The hyperfine ground state of a copper complex with 14 nuclei

A spin 1/2, S₁, has H = Σ A S₁·I (model values, MHz) with 1 × ⁶³Cu (I = 3/2, A = 60), 2 × ³¹P (I = 1/2, A = 50), 8 × ³⁵Cl (I = 3/2, A = 30), 1 × ¹⁴N (I = 1, A = 8) and 2 × ³⁵Cl (I = 3/2, A = −3). Bound the lowest energy E₀.

Bounds are rounded outwards (lower ones down, upper ones up), term by term in the sums for δ. Errors come from the printed bounds.

E₀ is at least the sum of the minima of H's parts, and for spins a ≤ b a dot product lies between −a(b+1) and ab. Nucleus by nucleus, E₀ ≥ −60×(1/2)×(3/2 + 1) − 2×50×(1/2)×(1/2 + 1) − 8×30×(1/2)×(3/2 + 1) − 8×(1/2)×(1 + 1) − 2×3×(1/2)×(3/2) = −462.5.

Call the groups' total spins S₂ to S₆. A star of bonds has no sign problem, so by Perron–Frobenius the ground state has each at its largest size, K = 3/2 for S₂, 2×1/2 = 1 for S₃, 8×3/2 = 12 for S₄, 1 for S₅ and 2×3/2 = 3 for S₆. Lieb–Mattis gives its total spin, S = |3/2 + 1 + 12 + 1 − 3 − 1/2| = 12. The collinear state gives E₀ ≤ −(1/2)×(60×3/2 + 50×1 + 30×12 + 8×1 + 3×3) = −258.5, and group by group E₀ ≥ −60×(1/2)×(3/2 + 1) − 50×(1/2)×(1 + 1) − 30×(1/2)×(12 + 1) − 8×(1/2)×(1 + 1) − 3×(1/2)×3 = −332.5.

Slice the couplings into nested layers, each with one coupling to a sum of spins S(…):
  10 S₁·S₂ ≥ −10×(1/2)×(3/2 + 1) = −12.5
  20 S₁·S(2,3) ≥ −20×(1/2)×(5/2 + 1) = −35
  22 S₁·S(2,3,4) ≥ −22×(1/2)×(29/2 + 1) = −170.5
  8 S₁·S(2,3,4,5) ≥ −8×(1/2)×(31/2 + 1) = −66
  −3 S₁·S₆ ≥ −3×(1/2)×3 = −4.5
So E₀ ≥ −288.5.

The negative couplings give at least −4.5, and the positive ones can be treated better. For spin 1/2 and A > 0 the ground state has every group up and the central spin down, mixed with single flip-flops. Its energy is −ΣAK/2 − δ, where the secular equation reads δ = Σ A²K/(2ΣAK + 2δ − A). Here 2ΣAK = 1016 and A²K = 60²×3/2 = 5400, 50²×1 = 2500, 30²×12 = 10800, 8²×1 = 64. The right side falls with δ, so upper and lower bounds alternate, starting from half the largest A:
  δ ≤ 30 gives δ ≥ 5400/1016 + 2500/1026 + 10800/1046 + 64/1068 ≥ 5.31 + 2.43 + 10.32 + 0.05 = 18.11
  δ ≥ 18.11 gives δ ≤ 5400/992.22 + 2500/1002.22 + 10800/1022.22 + 64/1044.22 ≤ 5.45 + 2.5 + 10.57 + 0.07 = 18.59
  δ ≤ 18.59 gives δ ≥ 5400/993.18 + 2500/1003.18 + 10800/1023.18 + 64/1045.18 ≥ 5.437 + 2.492 + 10.555 + 0.061 = 18.545
  δ ≥ 18.545 gives δ ≤ 5400/993.09 + 2500/1003.09 + 10800/1023.09 + 64/1045.09 ≤ 5.438 + 2.493 + 10.557 + 0.062 = 18.55
So E₀ ≥ −4.5 − (1016/4 + 18.55) = −277.05.

From above, couple spins of sizes a and b to c (a ⊗ b → c), step by step. In a coupled state Sᵢ acts as gᵢS(X) (projection theorem), with g = 1 at first. Joining X to Y adds the energy G times the product S(X)·S(Y), where G = Σ A gᵢgⱼ over the bonds between them:
  Align S(2,3,4) to 29/2: g = 2/29 for spin 1, 3/29 for spin 3/2 and 24/29 for spin 12.
  S₁ with S(2,3,4), 1/2 ⊗ 29/2 → 14: product (210 − 0.75 − 224.75)/2 = −7.75, G = 60×(3/29) + 50×(2/29) + 30×(24/29) = 1000/29, energy −7750/29; g scales by (0.75 − 7.75)/210 = −1/30 and 31/30.
  S(1,2,3,4) with S₅, 14 ⊗ 1 → 15: product (240 − 210 − 2)/2 = 14, G = 8×(−1/30) = −4/15, energy −56/15; g scales by (210 + 14)/240 = 14/15 and 1/15.
  S(1…5) with S₆, 15 ⊗ 3 → 12: product (156 − 240 − 12)/2 = −48, G = −3×(−7/225) = 7/75, energy −4.48.
So E₀ ≤ −7750/29 − 56/15 − 4.48 < −275.45, with S = 12.

Diagonalizing 287 states certifies −277.013 ≤ E₀ ≤ −277.012 MHz. Measured from the upper end, and relative to the 18.512 that it gains below the collinear state, the errors are 1002% for nuclei, 300% for groups, 62% for layers, 0.21% for δ and 8.4% for the coupled state. At total Sᶻ = 12, ⟨Sᶻ⟩ ≈ −0.457 for S₁, 1.465 for S₂, 0.979 for S₃, 11.793 for S₄, 0.989 for S₅ and −2.769 for S₆.